A biaxial molecular magnet of spin 17/2 in a field along its hard axis: bounds from sums of squares

A giant spin has the anisotropy D S_z² + E′(S_x² − S_y²), with D = −1 and E′ = 0.3, so that z is its easy axis and x its hard one. The Zeeman field is (4, 0, 0). On the 18 states of S = 17/2, with [S_x, S_y] = iS_z,
H = 0.3 S_x² − 0.3 S_y² − S_z² − 4 S_x.
Bound the lowest eigenvalue E.

Bounds are rounded outwards (lower ones down, upper ones up). Gaps and percentages come from the printed numbers, unless stated otherwise.

A coherent state along the unit vector n has ⟨S_x²⟩ = 68 n_x² + 4.25, so ⟨H⟩ = 20.4 n_x² − 20.4 n_y² − 68 n_z² − 34 n_x − 4.25. At n = (0.19, 0, √0.9639), E ≤ −75.518. At the unrounded minimum the curvatures of ⟨H⟩/S are 11.20 and 20.03, so harmonic fluctuations would lower its −75.5192 by (√20.03 − √11.20)²/4, to −75.8378 (uncertified). With m the projection on the unrounded best n, the states m = 15/2 and 13/2 lie 15.6 and 29.4 above m = 17/2, and |⟨17/2|H|13/2⟩| ≈ 3.22. Mixing m ≥ 13/2 gives E ≤ −75.8690, m ≥ 9/2 gives E ≤ −75.8816 and m ≥ 1/2 gives E ≤ −75.8823.

Berezin–Lieb. H is an integral over coherent-state projectors, which resolve the identity, of a function found by S_x → 9.5 n_x and S_x² → 9.5·10 n_x² − 4.75. So E is at least that function's minimum on the sphere. The function is 28.5 n_x² − 28.5 n_y² − 95 n_z² − 38 n_x + 4.75. Adding 95 (n² − 1) and completing squares, E ≥ 4.75 − 95 − 19²/123.5 ≥ −93.174.

Real squares. Adding 1 times the Casimir S_x² + S_y² + S_z² = 80.75 gives H + 80.75 = 1.3 S_x² + 0.7 S_y² − 4 S_x. Completing each square, E ≥ −80.75 − 2²/1.3 ≥ −83.827. Equality would need the sharp values S_x ≈ 1.54 and S_y = 0, against ΔS_y ΔS_z ≥ |⟨S_x⟩|/2 ≈ 0.77. Complex squares A†A, with A linear in the spin, could also use the commutators, but here the best of them give only −83.822.

Diagonalization gives E ≤ −75.882362, which is about 0.363 below the best coherent state's −75.5192. Gaps are shares of that 0.363. The harmonic estimate is too high by 12%. The best sums of squares of polynomials of degree d in the spin give these bounds, beside the (uncertified) moments of their dual solutions. Each row has its own certificate, which isn't printed.
d | operators | E ≥ | gap | ⟨S_x²⟩ | ⟨S_y²⟩ | ⟨S_z²⟩ | ⟨S_x⟩ | time
1 | 4 | −83.821648 | 2187% | 2.36 | 0.01 | 78.38 | 1.54 | 20 ms
2 | 9 | −75.920571 | 11% | 5.42 | 5.98 | 69.35 | 1.60 | 60 ms
3 | 16 | −75.882575 | 0.059% | 5.57 | 5.79 | 69.39 | 1.61 | 0.2 s
4 | 25 | −75.882385 | 0.0063% | 5.58 | 5.79 | 69.39 | 1.61 | 0.5 s
exact | – | −75.882363 | – | 5.58 | 5.79 | 69.39 | 1.61 | –

For other spins, with the linear terms multiplied by S/8.5, the energy, that scale and each method's gap are below. The row S = 17/2 uses the figures above, and the others unrounded ones.
S | E ≤ | scale | Berezin–Lieb | real squares | d = 1 | d = 2
2 | −4.360 | 0.133 | 3600% | 1362% | 1359% | 70%
4 | −16.974 | 0.195 | 4425% | 1898% | 1895% | 17%
17/2 | −75.882 | 0.363 | 4764% | 2189% | 2187% | 11%
17 | −302.386 | 0.706 | 4756% | 2254% | 2254% | 5.1%
34 | −1207.360 | 1.39 | 4745% | 2285% | 2285% | 2.5%